Completing the square for a cosh-type well in three-dimensional hyperbolic space

(a) A particle in three-dimensional hyperbolic space of curvature −1 has H = −∇² + V with V = (1/4) cosh²r + 2 sech²r + 4 sech⁴r (ħ²/2m = 1), where r is the distance from a fixed point. E₀ is its lowest energy. Bound E₀ from below by factorizing H, and from above by a trial state.
(b) As in (a), with V = (1/4) cosh²r + 6 sech²r + 4 sech⁴r.

Bounds are rounded outwards (lower ones down, upper ones up). Gaps, and the percentages by which bounds miss, come from the rounded numbers as printed.

(a) The ground state has no node, so work among radial states. Here ∇²ψ = ψ″ + 2ψ′ coth r, with weight sinh²r. Put y = sech²r ∈ (0, 1], so that y′ = −2y tanh r, tanh²r = 1 − y and V = 1/(4y) + 2y + 4y².

For real W(r), integrating ‖ψ′ + Wψ‖² by parts gives H = A†A + U, with A = d/dr + W and U = V + div W − W², where div W = W′ + 2W coth r. As A†A ≥ 0, E₀ ≥ inf U, and a number lies under U if the difference can be written with no negative term.

With W = a tanh r, U = 1/(4y) + 2a − a² + (a² + a + 2)y + 4y², and inf U is largest near a = 1.36. For W = tanh r,
  div W = 2 + y and W² = 1 − y
  U = 1/(4y) + 1 + 4y + 4y²
  y(U − 3) = 1/4 − 2y + 4y² + 4y³ = 4(y − 1/4)² + 4y³ ≥ 0
so E₀ ≥ 3.

With W = (a + by) tanh r, U = 1/(4y) + 2a − a² + (a² − 2ab + a + 2)y + (2ab − b² + 3b + 4)y² + b²y³, and inf U is largest near a = 1.83 and b = −2.56. For W = (2 − 5y/2) tanh r,
  div W = 4 + 2y − 15y²/2 and W² = 4 − 14y + 65y²/4 − 25y³/4
  U = 1/(4y) + 18y − 79y²/4 + 25y³/4
  y(U − 23/6) = 1/4 − 23y/6 + 18y² − 79y³/4 + 25y⁴/4 = (25/4)(y² − 79y/50 + 1/5)² + y(7/60 − 41y/400) ≥ 0
so E₀ ≥ 23/6 > 3.83.

With W = (a + by + ky²) tanh r, U = 1/(4y) + 2a − a² + (a² − 2ab + a + 2)y + (2ab − 2ak − b² + 3b − 2k + 4)y² + (2ak + b² − 2bk + 5k)y³ + (2bk − k²)y⁴ + k²y⁵, and inf U is largest near a = 2.36, b = −5.75 and k = 4.22. For W = (7/3 − 17y/3 + 4y²) tanh r,
  div W = 14/3 + 7y/3 − 25y² + 20y³ and W² = 49/9 − 287y/9 + 695y²/9 − 865y³/9 + 184y⁴/3 − 16y⁵
  U = 1/(4y) − 7/9 + 326y/9 − 884y²/9 + 1045y³/9 − 184y⁴/3 + 16y⁵
  y(U − 35/8) = 1/4 − 371y/72 + 326y²/9 − 884y³/9 + 1045y⁴/9 − 184y⁵/3 + 16y⁶ = (y − 7/12)²[16(y² − 4y/3 + 1/8)² + (198/7)(y − 7/54)² + 10y²/63] + 149/46656 + 7y/1944 ≥ 0
so E₀ ≥ 35/8 > 4.37.

Upper bound. The mean energy of any trial state is at least E₀. The state ψ = (sech r)^a has ⟨yⁿ⁺¹⟩/⟨yⁿ⟩ = 2(a + n − 1)/(2a + 2n + 1), and kinetic energy 3a²/(2a + 1). So ⟨H⟩ = 3a²/(2a + 1) + (2a − 1)/(8(a − 2)) + 4(a − 1)/(2a + 1) + 16a(a − 1)/((2a + 1)(2a + 3)), which has a minimum near a = 2.39, and a = 5/2 gives E₀ ≤ 25/8 + 1 + 1 + 5/4 = 51/8 < 6.38.

A more flexible state does better. Take ψ = (1 − 5y/6)φ with φ = (sech r)^(5/2), so that ψ′/φ = (15y/4 − 5/2) tanh r. Averaging over the normalized φ², ⟨yⁿ⁺¹⟩/⟨yⁿ⟩ = (2n + 3)/(2(n + 3)), so ⟨1/y⟩ = 4, ⟨y⟩ = 1/2, ⟨y²⟩ = 5/16, ⟨y³⟩ = 7/32 and ⟨y⁴⟩ = 21/128. Then
  norm = ⟨1 − 5y/3 + 25y²/36⟩ = 1 − 5/6 + 125/576 = 221/576
  kinetic = ⟨25/4 − 25y + 525y²/16 − 225y³/16⟩ = 25/4 − 25/2 + 2625/256 − 1575/512 = 475/512
  potential = ⟨1/(4y) − 5/12 + 313y/144 + 2y²/3 − 95y³/18 + 25y⁴/9⟩ = 1 − 5/12 + 313/288 + 5/24 − 665/576 + 175/384 = 151/128
and E₀ ≤ (475/512 + 151/128)/(221/576) = 747/136 < 5.50.

So 4.37 ≤ E₀ ≤ 5.50, a gap of 36% of the zero-point energy (3.17). Numerically (uncertified) E₀ ≈ 4.917. On the same scale the lower bounds 3.00, 3.83 and 4.37 miss it by 60%, 34% and 17%, and the upper bounds 6.38 and 5.50 by 46% and 18%. In the numerical state, and for the last W, ⟨A†A⟩ makes up 28% of E₀ − 35/8 and ⟨U − 35/8⟩ the other 72%.

(b) Put y = sech²r ∈ (0, 1], so that y′ = −2y tanh r, tanh²r = 1 − y and V = 1/(4y) + 6y + 4y².

With W = a tanh r, U = 1/(4y) + 2a − a² + (a² + a + 6)y + 4y², and inf U is largest near a = 1.28. For W = tanh r,
  div W = 2 + y and W² = 1 − y
  U = 1/(4y) + 1 + 8y + 4y²
  y(U − 35/9) = 1/4 − 26y/9 + 8y² + 4y³ = (y − 1/6)²(9 + 4y) + y²/3 ≥ 0
so E₀ ≥ 35/9 > 3.88.

With W = (a + by) tanh r, U = 1/(4y) + 2a − a² + (a² − 2ab + a + 6)y + (2ab − b² + 3b + 4)y² + b²y³, and inf U is largest near a = 1.79 and b = −3.59. For W = (3/2 − 3y) tanh r,
  div W = 3 + 3y/2 − 9y² and W² = 9/4 − 45y/4 + 18y² − 9y³
  U = 1/(4y) + 3/4 + 75y/4 − 23y² + 9y³
  y(U − 14/3) = 1/4 − 47y/12 + 75y²/4 − 23y³ + 9y⁴ = 9(y² − 23y/18 + 3/20)² + (61/45)(y − 21/122)² + 179/24400 ≥ 0
so E₀ ≥ 14/3 > 4.66.

With W = (a + by + ky²) tanh r, U = 1/(4y) + 2a − a² + (a² − 2ab + a + 6)y + (2ab − 2ak − b² + 3b − 2k + 4)y² + (2ak + b² − 2bk + 5k)y³ + (2bk − k²)y⁴ + k²y⁵, and inf U is largest near a = 2.38, b = −7.92 and k = 6.75. For W = (7/3 − 23y/3 + 20y²/3) tanh r,
  div W = 14/3 + 7y/3 − 109y²/3 + 100y³/3 and W² = 49/9 − 371y/9 + 377y²/3 − 1729y³/9 + 440y⁴/3 − 400y⁵/9
  U = 1/(4y) − 7/9 + 446y/9 − 158y² + 2029y³/9 − 440y⁴/3 + 400y⁵/9
  y(U − 2351/450) = 1/4 − 2701y/450 + 446y²/9 − 158y³ + 2029y⁴/9 − 440y⁵/3 + 400y⁶/9 = (y − 1/10)²[(y − 1/2)²[(400/9)(y − 21/20)² + 44] + (407/450 − 4y/5)] + 761/90000 ≥ 0
so E₀ ≥ 2351/450 > 5.22.

Upper bound. The state ψ = (sech r)^a has ⟨yⁿ⁺¹⟩/⟨yⁿ⟩ = 2(a + n − 1)/(2a + 2n + 1), and kinetic energy 3a²/(2a + 1). So ⟨H⟩ = 3a²/(2a + 1) + (2a − 1)/(8(a − 2)) + 12(a − 1)/(2a + 1) + 16a(a − 1)/((2a + 1)(2a + 3)), which has a minimum near a = 2.34, and a = 5/2 gives E₀ ≤ 25/8 + 1 + 3 + 5/4 = 67/8 < 8.38.

A more flexible state does better. Take ψ = (1 − y)φ with φ = (sech r)^(5/2), so that ψ′/φ = (9y/2 − 5/2) tanh r. Averaging over the normalized φ², ⟨yⁿ⁺¹⟩/⟨yⁿ⟩ = (2n + 3)/(2(n + 3)), so ⟨1/y⟩ = 4, ⟨y⟩ = 1/2, ⟨y²⟩ = 5/16, ⟨y³⟩ = 7/32 and ⟨y⁴⟩ = 21/128. Then
  norm = ⟨1 − 2y + y²⟩ = 1 − 1 + 5/16 = 5/16
  kinetic = ⟨25/4 − 115y/4 + 171y²/4 − 81y³/4⟩ = 25/4 − 115/8 + 855/64 − 567/128 = 103/128
  potential = ⟨1/(4y) − 1/2 + 25y/4 − 8y² − 2y³ + 4y⁴⟩ = 1 − 1/2 + 25/8 − 5/2 − 7/16 + 21/32 = 43/32
and E₀ ≤ (103/128 + 43/32)/(5/16) = 55/8 < 6.88.

So 5.22 ≤ E₀ ≤ 6.88, a gap of 49% of the zero-point energy (3.38). Numerically (uncertified) E₀ ≈ 5.975. On the same scale the lower bounds 3.88, 4.66 and 5.22 miss it by 62%, 39% and 22%, and the upper bounds 8.38 and 6.88 by 71% and 27%. In the numerical state, and for the last W, ⟨A†A⟩ makes up 26% of E₀ − 2351/450 and ⟨U − 2351/450⟩ the other 74%.